Handy–Bessis bounds for the well 0.1 cosh 3x + 20 cosh 2x − cosh x

A particle on the whole line has H = p² + V, with V = 0.1 cosh 3x + 20 cosh 2x − cosh x and ħ = 2m = 1. Bound the lowest level, E₀.

Bounds, including derived ones, are rounded outwards (lower ones down, upper ones up). Widths come from the printed numbers.

In z = eˣ the potential is 0.05z³ + 10z² − 0.5z − 0.5z⁻¹ + 10z⁻² + 0.05z⁻³, and a prime is d/dx = z d/dz. The lowest state has no node, so μₜ = ∫zᵗψ dx are the moments of a positive measure. For a test function h, (H − E)h = R with
  R = −h″ + (0.05z³ + 10z² − 0.5z − 0.5z⁻¹ + 10z⁻² + 0.05z⁻³ − E)h.
At E = E₀, ∫Rψ dx = 0. Taking h = zᵗ for any integer t gives
  0.05μₜ₊₃ + 10μₜ₊₂ − 0.5μₜ₊₁ − [t² + E]μₜ − 0.5μₜ₋₁ + 10μₜ₋₂ + 0.05μₜ₋₃ = 0
With μ₀ = 1 and μ₋ₜ = μₜ, in terms of E, μ₁ and μ₂,
  μ₃ = 10E + 10μ₁ − 200μ₂
  μ₄ = 10 − 2000E − 2180μ₁ + 20Eμ₁ + 40009μ₂
  μ₅ = −2200 + 400100E + 436109μ₁ − 4000Eμ₁ − 8003720μ₂ + 20Eμ₂
  μ₆ = 440099 − 80038200E + 200E² − 87242000μ₁ + 800400Eμ₁ + 1601108100μ₂ − 8000Eμ₂
  μ₇ = −88038600 + 16011001300E − 80000E² + 17452063589μ₁ − 160157200Eμ₁ + 400E²μ₁ − 320288856520μ₂ + 2400380Eμ₂

Their Hankel matrix must be positive, also when weighted by z. Where that fails, some h has R > 0, which the integral above forbids at E₀. At E = 22,
  h = z² − 5z + 8.6 − 5z⁻¹ + z⁻²
  h″ = 4z² − 5z − 5z⁻¹ + 4z⁻²
  R = 0.05z⁵ + 9.75z⁴ − 50.07z³ + 62.25z² + 60.25z − 164.2 + 60.25z⁻¹ + 62.25z⁻² − 50.07z⁻³ + 9.75z⁻⁴ + 0.05z⁻⁵
R is positive for z > 0, with minimum 0.26 at z ≈ 1.00. As h > 0 too, the local energy E + R/h exceeds E, and E₀ > 22 (Barta).
At E = 25.5,
  h = z⁶ − 20z⁵ + 172z⁴ − 833z³ + 2500.7z² − 4824.04z + 6016.12 − 4824.04z⁻¹ + 2500.7z⁻² − 833z⁻³ + 172z⁻⁴ − 20z⁻⁵ + z⁻⁶
  h″ = 36z⁶ − 500z⁵ + 2752z⁴ − 7497z³ + 10002.8z² − 4824.04z − 4824.04z⁻¹ + 10002.8z⁻² − 7497z⁻³ + 2752z⁻⁴ − 500z⁻⁵ + 36z⁻⁶
  R = 0.05z⁹ + 9z⁸ − 191.9z⁷ + 1626.85z⁶ − 7281.465z⁵ + 18064.298z⁴ − 20737.394z³ − 9303.132z² + 67141.885z − 98656.32 + 67141.885z⁻¹ − 9303.132z⁻² − 20737.394z⁻³ + 18064.298z⁻⁴ − 7281.465z⁻⁵ + 1626.85z⁻⁶ − 191.9z⁻⁷ + 9z⁻⁸ + 0.05z⁻⁹
R is positive for z > 0, with minimum 0.064 at z ≈ 1.00. Also h > 0, so E₀ > 25.5.
At E = 29,
  h = z³ − 8z² + 24.8z − 36.06 + 24.8z⁻¹ − 8z⁻² + z⁻³
  h″ = 9z³ − 32z² + 24.8z + 24.8z⁻¹ − 32z⁻² + 9z⁻³
  R = 0.05z⁶ + 9.6z⁵ − 79.26z⁴ + 212.197z³ − 108.26z² − 464.37z + 861.04 − 464.37z⁻¹ − 108.26z⁻² + 212.197z⁻³ − 79.26z⁻⁴ + 9.6z⁻⁵ + 0.05z⁻⁶
R is positive for z > 0, with minimum 0.055 at z ≈ 0.685 and 1.46. Here h changes sign at z ≈ 0.539 and 1.86. Kept only where h < 0, so that hR < 0, the test function is a trial state of energy below E, so E₀ < 29.
At E = 25.73,
  h = z⁷ − 24z⁶ + 253z⁵ − 1541z⁴ + 6007z³ − 15681.7z² + 27892z − 33837.444 + 27892z⁻¹ − 15681.7z⁻² + 6007z⁻³ − 1541z⁻⁴ + 253z⁻⁵ − 24z⁻⁶ + z⁻⁷
  h″ = 49z⁷ − 864z⁶ + 6325z⁵ − 24656z⁴ + 54063z³ − 62726.8z² + 27892z + 27892z⁻¹ − 62726.8z⁻² + 54063z⁻³ − 24656z⁻⁴ + 6325z⁻⁵ − 864z⁻⁶ + 49z⁻⁷
  R = 0.05z¹⁰ + 8.8z⁹ − 227.85z⁸ + 2390.22z⁷ − 13755.13z⁶ + 47243.725z⁵ − 94486.42z⁴ + 79745.1678z³ + 96890.251z² − 382664.723z + 529712.13412 − 382664.723z⁻¹ + 96890.251z⁻² + 79745.1678z⁻³ − 94486.42z⁻⁴ + 47243.725z⁻⁵ − 13755.13z⁻⁶ + 2390.22z⁻⁷ − 227.85z⁻⁸ + 8.8z⁻⁹ + 0.05z⁻¹⁰
R is positive for z > 0, with minimum 0.028 at z ≈ 0.813 and 1.23. Here h changes sign at z ≈ 0.366 and 2.74, so E₀ < 25.73.
The table has the best bounds found as more moments are used, each with an exactly checked h. Diagonalization guides the search for E. The interval's width is relative to the first excitation energy, E₁ − E₀ ≈ 13.6.

moments | matrix size | E₀ | width | seconds
z⁻³ to z³ | 4 | ≥ 19.0 | — | 0.03
z⁻⁴ to z⁴ | 5 | ≥ 19.0 | — | 0.04
z⁻⁵ to z⁵ | 6 | ≥ 23.1 | — | 0.04
z⁻⁶ to z⁶ | 7 | [23.1, 28.2] | 0.38 | 0.04
z⁻⁷ to z⁷ | 8 | [25.0, 28.2] | 0.24 | 0.06
z⁻⁸ to z⁸ | 9 | [25.0, 25.99] | 0.073 | 0.06
z⁻¹⁰ to z¹⁰ | 11 | [25.55, 25.715] | 0.012 | 0.09
z⁻¹² to z¹² | 13 | [25.649, 25.675] | 0.0019 | 0.1
z⁻¹⁴ to z¹⁴ | 15 | [25.6647, 25.6683] | 2.6×10⁻⁴ | 0.2
z⁻¹⁶ to z¹⁶ | 17 | [25.66694, 25.66744] | 3.7×10⁻⁵ | 0.2

With moments from z⁻⁸ to z⁸: without the matrix weighted by z, only E₀ ≥ 22.3 is found.

Let E* be the lowest level for V = 0.1 cosh 3x + 10 cosh 2x − cosh x. With test functions h,
  R = −h″ + (0.05z³ + 5z² − 0.5z − 0.5z⁻¹ + 5z⁻² + 0.05z⁻³ − E)h
  0.05μₜ₊₃ + 5μₜ₊₂ − 0.5μₜ₊₁ − [t² + E]μₜ − 0.5μₜ₋₁ + 5μₜ₋₂ + 0.05μₜ₋₃ = 0
  μ₃ = 10E + 10μ₁ − 100μ₂
  μ₄ = 10 − 1000E − 1080μ₁ + 20Eμ₁ + 10009μ₂
  μ₅ = −1100 + 100100E + 108109μ₁ − 2000Eμ₁ − 1001820μ₂ + 20Eμ₂
At E = 13.1,
  h = z⁴ − 14z³ + 78z² − 216z + 308.92 − 216z⁻¹ + 78z⁻² − 14z⁻³ + z⁻⁴
  h″ = 16z⁴ − 126z³ + 312z² − 216z − 216z⁻¹ + 312z⁻² − 126z⁻³ + 16z⁻⁴
  R = 0.05z⁷ + 4.3z⁶ − 66.6z⁵ + 357.1z⁴ − 794.654z³ + 320z² + 1706.09z − 3052.252 + 1706.09z⁻¹ + 320z⁻² − 794.654z⁻³ + 357.1z⁻⁴ − 66.6z⁻⁵ + 4.3z⁻⁶ + 0.05z⁻⁷
R is positive for z > 0, with minimum 0.32 at z ≈ 1.00. Also h > 0, so E* > 13.1.
At E = 14.2,
  h = z⁵ − 18z⁴ + 135z³ − 542z² + 1254z − 1675.2 + 1254z⁻¹ − 542z⁻² + 135z⁻³ − 18z⁻⁴ + z⁻⁵
  h″ = 25z⁵ − 288z⁴ + 1215z³ − 2168z² + 1254z + 1254z⁻¹ − 2168z⁻² + 1215z⁻³ − 288z⁻⁴ + 25z⁻⁵
  R = 0.05z⁸ + 4.1z⁷ − 83.75z⁶ + 617.7z⁵ − 2171.7z⁴ + 3339.24z³ + 766.65z² − 11035.2z + 17127.34 − 11035.2z⁻¹ + 766.65z⁻² + 3339.24z⁻³ − 2171.7z⁻⁴ + 617.7z⁻⁵ − 83.75z⁻⁶ + 4.1z⁻⁷ + 0.05z⁻⁸
R is positive for z > 0, with minimum 0.54 at z ≈ 0.770 and 1.30. Here h changes sign at z ≈ 0.375 and 2.67, so E* < 14.2.
Moments from z⁻¹⁶ to z¹⁶ put E* in [13.81515, 13.81554], and E* − E₀ in [−11.85229, −11.85140].